A quantum dot of ten unit cubes in two layers

Layer 1:
· A B C
D E F ·
G H I ·

Layer 2:
· J · ·
· · · ·
· · · ·

Layers are stacked along z, with x to the right and y up the page. Bound the lowest eigenvalue λ of the continuum −∇² in the union of A to J, with ψ = 0 on its surface. Is the seven-point finite-difference eigenvalue a bound here?

Bounds are rounded outwards (lower ones down, upper ones up). Gaps come from the printed bounds.

Enlarging the dot lowers λ, so the enclosing 4×3×2 box gives λ ≥ π²(1/16 + 1/9 + 1/4) ≥ 4.180. The ball of the same volume 10, with a radius just under 1.3366, lies lower too (Faber–Krahn), so λ ≥ π²/1.3366² ≥ 5.524. Along a wall-to-wall chord of length ℓ, the kinetic energy is at least π²/ℓ² per unit probability. Summed over the axis-parallel chords through a point, 1/ℓ² is 1/9 + 1/9 + 1/4 = 17/36 in A; 1/9 + 1/9 + 1 = 11/9 in B, E, F, H and I; 1/9 + 1/4 + 1 = 49/36 in D and G; 1/9 + 1 + 1 = 19/9 in C; 1/4 + 1 + 1 = 9/4 in J. So λ ≥ 17π²/36 ≥ 4.660.

A plane section, which costs at least its own lowest level (certified separately), can replace two of the chords. Each cube then pays for its section and for the chord normal to it.

normal | sections and their lower bounds | a cheapest cube | λ ≥
x | AEHJ 9.35; BFI 10.96; DG 12.33; C 19.73 | A: 9.35 + π²/9 | 10.44
y | ABCJ 9.35; DEF, GHI 10.96 | A: 9.35 + π²/9 | 10.44
z | ABCDEFGHI 2.68; J 19.73 | A: 2.68 + π²/4 | 5.14

The inscribed 2×3×1 box ABEFHI gives λ ≤ 49π²/36 ≤ 13.44. A better trial state mixes the normalized ground states of three boxes, each extended by zero: u₁ on ABEFHI (2×3×1, level 13.44), u₂ on DEFGHI (3×2×1, level 13.44) and u₃ on AJ (1×1×2, level 22.21). Where they overlap, (∫uᵢuⱼ, ∫∇uᵢ·∇uⱼ) is (0.656, 7.92) for u₁u₂; (0.129, 0.779) for u₁u₃. These are rounded to the safe side, and ψ = 10u₁ + 9u₂ + u₃ has ∫ψ² ≥ 302.66 and ∫|∇ψ|² ≤ 3896.03, so λ ≤ 12.88.

Hersch's method gives each shared face its own number p, and adds p∫ψ² over that face to the energy on one side and −p∫ψ² on the other, which changes nothing in total. Each cube then separates into intervals with these Robin coefficients at their ends (∞ at walls), and λ is at least the lowest cube's level. The table gives each interval's two coefficients and its ground state, with rounded constants and coordinates measured within the cube, and adds up the exact levels, each rounded down.

cube | x ends: ground state | y | z | level ≥
A | (∞, 0.9): sin(1.99x) | (−0.2, ∞): sin(1.43(1−y)) | (∞, 2.8): sin(2.43z) | 3.97 + 2.05 + 5.89 = 11.91
B | (−0.9, 2.8): sinh(0.619(1−x) + 0.22) | (0, ∞): cos(πy/2) | (∞, ∞): sin(πz) | −0.39 + 2.46 + 9.86 = 11.93
C | (−2.8, ∞): sinh(2.78(1−x)) | (∞, ∞): sin(πy) | (∞, ∞): sin(πz) | −7.72 + 9.86 + 9.86 = 12.00
D | (∞, −1.4): sinh(1.14x) | (0.6, ∞): sin(1.88(1−y)) | (∞, ∞): sin(πz) | −1.31 + 3.53 + 9.86 = 12.08
E | (1.4, 0.4): cos(1.19x − 0.87) | (0.6, 0.2): cos(0.848y − 0.62) | (∞, ∞): sin(πz) | 1.41 + 0.71 + 9.86 = 11.98
F | (−0.4, ∞): sin(1.26(1−x)) | (0.7, 0): cos(0.751(1−y)) | (∞, ∞): sin(πz) | 1.59 + 0.56 + 9.86 = 12.01
G | (∞, −0.6): sin(1.05x) | (∞, −0.6): sin(1.05y) | (∞, ∞): sin(πz) | 1.10 + 1.10 + 9.86 = 12.06
H | (0.6, 0.5): cos(1.00x − 0.54) | (∞, −0.6): sin(1.05y) | (∞, ∞): sin(πz) | 1.00 + 1.10 + 9.86 = 11.96
I | (−0.5, ∞): sin(1.17(1−x)) | (∞, −0.7): sin(0.921y) | (∞, ∞): sin(πz) | 1.35 + 0.84 + 9.86 = 12.05
J | (∞, ∞): sin(πx) | (∞, ∞): sin(πy) | (−2.8, ∞): sinh(2.78(1−z)) | 9.86 + 9.86 − 7.72 = 12.00

Hence λ ≥ 11.91, set by A, which beats the planes' 10.44. Subdividing tightens this. Each row below uses the optimal p on its grid for the lower bound, and Rayleigh–Ritz with piecewise triquadratic functions for the upper one. Graded parts grow as 1:3:5 from both ends.

parts per side | numbers p | functions | lower | upper | gap/upper | time
1 | 12 | 25 | 11.99 | 12.61 | 4.9% | 10 ms
2 equal | 168 | 387 | 12.14 | 12.49 | 2.8% | 40 ms
4 equal | 1632 | 4039 | 12.27 | 12.41 | 1.1% | 0.4 s
4 graded | 1632 | 4039 | 12.309 | 12.403 | 0.76% | 0.4 s
6 graded | 5832 | 14795 | 12.346 | 12.390 | 0.36% | 2.5 s

On a box, the seven-point Laplacian always underestimates λ. On this region it gives, in floating point:

spacing | inner points | eigenvalue | verdict
1/2 | 25 | 10.702 | too low
1/3 | 134 | 11.669 | too low
1/4 | 387 | 12.008 | too low
1/6 | 1565 | 12.240 | too low
1/8 | 4039 | 12.315 | too low

So it is not an upper bound, and these grids don't refute it as a lower one.